Temple and Schur bounds for Cu₄ as a cubane

All 4 sites are Cu²⁺ (s = 1/2). H = Σ J Sᵢ·Sⱼ over 6 bonds (model values, cm⁻¹):
J = 70 on 1–2
J = 60 on 1–3, 1–4, 3–4
J = 40 on 2–3, 2–4
Bound E(S), the lowest energy of total spin S, and find the ground state's spin.

Bounds are rounded outwards (lower ones down, upper ones up), and the squared elements w and the terms of Schur's sum are rounded up. Errors and differences come from the printed numbers.

With S(…) summing spins, H is H₀ = 60 S₃·S₄ + 40 S₂·S(3,4) + 60 S₁·S(2,3,4) plus V = 10 S₁·S₂. If S(3,4) and S(2,3,4) have spins a and b, H₀ has Kambe's levels ε = 10 a(a+1) − 10 b(b+1) + 30 S(S+1) − 82.5. Also 10 S₁·S₂ ≥ −10×(1/2)×(1/2 + 1) = −7.5.

By Weyl, a sector's nth level is at least its nth ε − 7.5; ρ is this bound for n = 2. Its first Kambe state has ⟨H⟩ = η ≥ E, where each bond of V adds J × projection factors × the dot product of the groups it joins. V's squared elements w to other states follow from 6j symbols, and only nonzero ones are listed. Temple gives E ≥ η − Σw/(ρ − η) if η < ρ. The Schur complement gives E ≥ L if L < ρ and Σ w/(ε − 7.5 − L) ≤ η − L.

S = 1, 3 multiplets: (a, b) = (1, 3/2) at ε = −40, (0, 1/2) at −30, (1, 1/2) at −10.
  η = −40 + 10×(1/3)×(−5/4) = −265/6, between −44.1667 and −44.1666, and ρ = −37.5.
  To (1, 1/2) at −10: w = 10²×2/9 < 22.23
  Temple: E ≥ −44.1667 − 22.23/6.6666 ≥ −47.502.
  Schur: L = −44.976 works, as 22.23/27.476 ≤ 0.8091 ≤ 0.8093.

S = 0, 2 multiplets: (a, b) = (0, 1/2) at ε = −90, (1, 1/2) at −70.
  η = −90 + 10×(−3/4) = −97.5, and ρ = −77.5.
  Every w vanishes, so E = η.

Diagonalization certifies −44.8206 ≤ E(1) ≤ −44.8205. Errors from that upper end, relative to η − E ≈ −44.1666 + 44.8205 = 0.6539, with Schur and Ritz keeping the lowest Kambe states exactly:
  Weyl: ≥ −47.5 (410%)
  Temple: ≥ −47.502 (410%)
  1 to 2 states: ≥ −44.976 (24%), ≤ −44.1666 (100%)
Second-order perturbation theory, −44.1666 − 22.23/30 ≈ −44.908, is too low by 13% of η − E.

For other spins Weyl gives E(2) ≥ 72.5 from (1, 3/2). So S = 0 is lowest, by between −44.8206 + 97.5 = 52.6794 and −44.8205 + 97.5 = 52.6795 cm⁻¹.